Testing twelve moments of three boson modes

The a are boson annihilation operators. Does any state have these means?
  (a) ⟨a₁†a₁⟩ = 0.46, ⟨a₂†a₂⟩ = 0.04, ⟨a₃†a₃⟩ = 0.8, ⟨a₃†a₁²⟩ = −0.26, ⟨a₁†a₁a₂⟩ = −0.08, ⟨a₂†a₁a₂⟩ = 0, ⟨a₂†²a₂²⟩ = 0.1, ⟨a₂†a₁a₂²⟩ = 0, ⟨a₃†a₁²a₂⟩ = −0.1, ⟨a₁†a₂†a₁a₂⟩ = 0.04, ⟨a₁†a₃†a₁a₃⟩ = 0, ⟨a₂†a₃†a₁a₂⟩ = 0.2
  (b) ⟨a₁†a₁⟩ = 0.62, ⟨a₂†a₂⟩ = 0.28, ⟨a₃†a₃⟩ = 0.8, ⟨a₃†a₁²⟩ = 0.2, ⟨a₁†a₁a₂⟩ = −0.02, ⟨a₂†a₁a₂⟩ = −0.04, ⟨a₂†²a₂²⟩ = 0.58, ⟨a₂†a₁a₂²⟩ = −0.1, ⟨a₃†a₁²a₂⟩ = 0.1, ⟨a₁†a₂†a₁a₂⟩ = 0.02, ⟨a₁†a₃†a₁a₃⟩ = 0.08, ⟨a₂†a₃†a₁a₂⟩ = 0.3
  (c) ⟨a₁†a₁⟩ = 0.18, ⟨a₂†a₂⟩ = 0.5, ⟨a₃†a₃⟩ = 0.98, ⟨a₃†a₁²⟩ = 0.16, ⟨a₁†a₁a₂⟩ = 0, ⟨a₂†a₁a₂⟩ = −0.04, ⟨a₂†²a₂²⟩ = 0.08, ⟨a₂†a₁a₂²⟩ = 0, ⟨a₃†a₁²a₂⟩ = 0, ⟨a₁†a₂†a₁a₂⟩ = 0.08, ⟨a₁†a₃†a₁a₃⟩ = 0.02, ⟨a₂†a₃†a₁a₂⟩ = 0.16
  (d) ⟨a₁†a₁⟩ = 0.1, ⟨a₂†a₂⟩ = 0.8, ⟨a₃†a₃⟩ = 0.45, ⟨a₃†a₁²⟩ = 0.1, ⟨a₁†a₁a₂⟩ = 0, ⟨a₂†a₁a₂⟩ = 0.3, ⟨a₂†²a₂²⟩ = 0.1, ⟨a₂†a₁a₂²⟩ = 0.1, ⟨a₃†a₁²a₂⟩ = 0.2, ⟨a₁†a₂†a₁a₂⟩ = 0.3, ⟨a₁†a₃†a₁a₃⟩ = 0.1, ⟨a₂†a₃†a₁a₂⟩ = 0

(a) For A = x₁·a₁ + x₂·a₁†a₃ + x₃·a₁a₂ + x₄·a₂†a₂ with real x, every state has ⟨A†A⟩ = xᵀMx ≥ 0. Here Mᵢⱼ is the real part of ⟨Oᵢ†Oⱼ⟩, for the operators O in A. The given means are real, so the adjoint of each operator has the same mean:
  M₁₁ = ⟨a₁†a₁⟩; M₁₂ = ⟨a₃†a₁²⟩; M₁₃ = ⟨a₁†a₁a₂⟩; M₁₄ = ⟨a₂†a₁a₂⟩
  M₂₂ = ⟨a₃†a₃⟩ + ⟨a₁†a₃†a₁a₃⟩; M₂₃ = ⟨a₃†a₁²a₂⟩; M₂₄ = ⟨a₂†a₃†a₁a₂⟩
  M₃₃ = ⟨a₁†a₂†a₁a₂⟩; M₃₄ = ⟨a₂†a₁a₂²⟩
  M₄₄ = ⟨a₂†a₂⟩ + ⟨a₂†²a₂²⟩
With the given numbers, M = [[0.46, −0.26, −0.08, 0], [−0.26, 0.8, −0.1, 0.2], [−0.08, −0.1, 0.04, 0], [0, 0.2, 0, 0.14]]. No principal 2 × 2 minor is negative. Completing squares,
  50xᵀMx = (1/7)(10x₂ + 7x₄)² + (1/2)(−4x₁ − 5x₂ + 2x₃)² + (1/15)(15x₁ − 23x₂)² − (4631/210)x₂².

The squared forms are independent, so a negative coefficient makes xᵀMx negative for some x, and no state has these means. For example, A = a₁ + 2a₁a₂ + a₁†a₃ − a₂†a₂ demands ⟨a₁†a₁⟩ + ⟨a₂†a₂⟩ + ⟨a₃†a₃⟩ − 2⟨a₂†a₁a₂⟩ + 2⟨a₃†a₁²⟩ + 4⟨a₁†a₁a₂⟩ − 2⟨a₂†a₃†a₁a₂⟩ − 4⟨a₂†a₁a₂²⟩ + 4⟨a₃†a₁²a₂⟩ + 4⟨a₁†a₂†a₁a₂⟩ + ⟨a₁†a₃†a₁a₃⟩ + ⟨a₂†²a₂²⟩ ≥ 0, but 0.46 + 0.04 + 0.8 + 2·(−0.26) + 4·(−0.08) − 2·0.2 + 4·(−0.1) + 4·0.04 + 0.1 = −0.08.

(b) With the given numbers, M = [[0.62, 0.2, −0.02, −0.04], [0.2, 0.88, 0.1, 0.3], [−0.02, 0.1, 0.02, −0.1], [−0.04, 0.3, −0.1, 0.86]]. Completing squares,
  50xᵀMx = (−x₁ + 5x₂ + x₃ − 5x₄)² + (1/18)(−7x₁ + 40x₂ + 18x₄)² + (1/8838)(491x₁ + 550x₂)² − (51121/491)x₂².

No state has these means: A = −4a₁a₂ + a₁†a₃ − a₂†a₂ demands ⟨a₂†a₂⟩ + ⟨a₃†a₃⟩ − 2⟨a₂†a₃†a₁a₂⟩ + 8⟨a₂†a₁a₂²⟩ − 8⟨a₃†a₁²a₂⟩ + 16⟨a₁†a₂†a₁a₂⟩ + ⟨a₁†a₃†a₁a₃⟩ + ⟨a₂†²a₂²⟩ ≥ 0, but 0.28 + 0.8 − 2·0.3 + 8·(−0.1) − 8·0.1 + 16·0.02 + 0.08 + 0.58 = −0.14.

(c) With the given numbers, M = [[0.18, 0.16, 0, −0.04], [0.16, 1, 0, 0.16], [0, 0, 0.08, 0], [−0.04, 0.16, 0, 0.58]]. Completing squares,
  50xᵀMx = 4x₃² + (1/9)(9x₁ + 8x₂ − 2x₄)² + (2/1737)(193x₂ + 44x₄)² + (5081/193)x₄².

No square has a negative coefficient, which proves nothing by itself. But the means are those of (−a₂† + 4a₃† + 2a₁†a₂† + a₁†a₃† + a₁†² + 4a₂†a₃† + a₂†² + 2a₃†²)|0⟩, of squared norm 50.

(d) With the given numbers, M = [[0.1, 0.1, 0, 0.3], [0.1, 0.55, 0.2, 0], [0, 0.2, 0.3, 0.1], [0.3, 0, 0.1, 0.9]]. Completing squares,
  20xᵀMx = 2(x₁ + x₂ + 3x₄)² + (2/3)(2x₂ + 3x₃ + x₄)² + (1/57)(19x₂ − 22x₄)² − (174/19)x₄².

No state has these means: A = 2a₁ + a₁a₂ − a₁†a₃ − a₂†a₂ demands 4⟨a₁†a₁⟩ + ⟨a₂†a₂⟩ + ⟨a₃†a₃⟩ − 4⟨a₂†a₁a₂⟩ − 4⟨a₃†a₁²⟩ + 4⟨a₁†a₁a₂⟩ + 2⟨a₂†a₃†a₁a₂⟩ − 2⟨a₂†a₁a₂²⟩ − 2⟨a₃†a₁²a₂⟩ + ⟨a₁†a₂†a₁a₂⟩ + ⟨a₁†a₃†a₁a₃⟩ + ⟨a₂†²a₂²⟩ ≥ 0, but 4·0.1 + 0.8 + 0.45 − 4·0.3 − 4·0.1 − 2·0.1 − 2·0.2 + 0.3 + 0.1 + 0.1 = −0.05.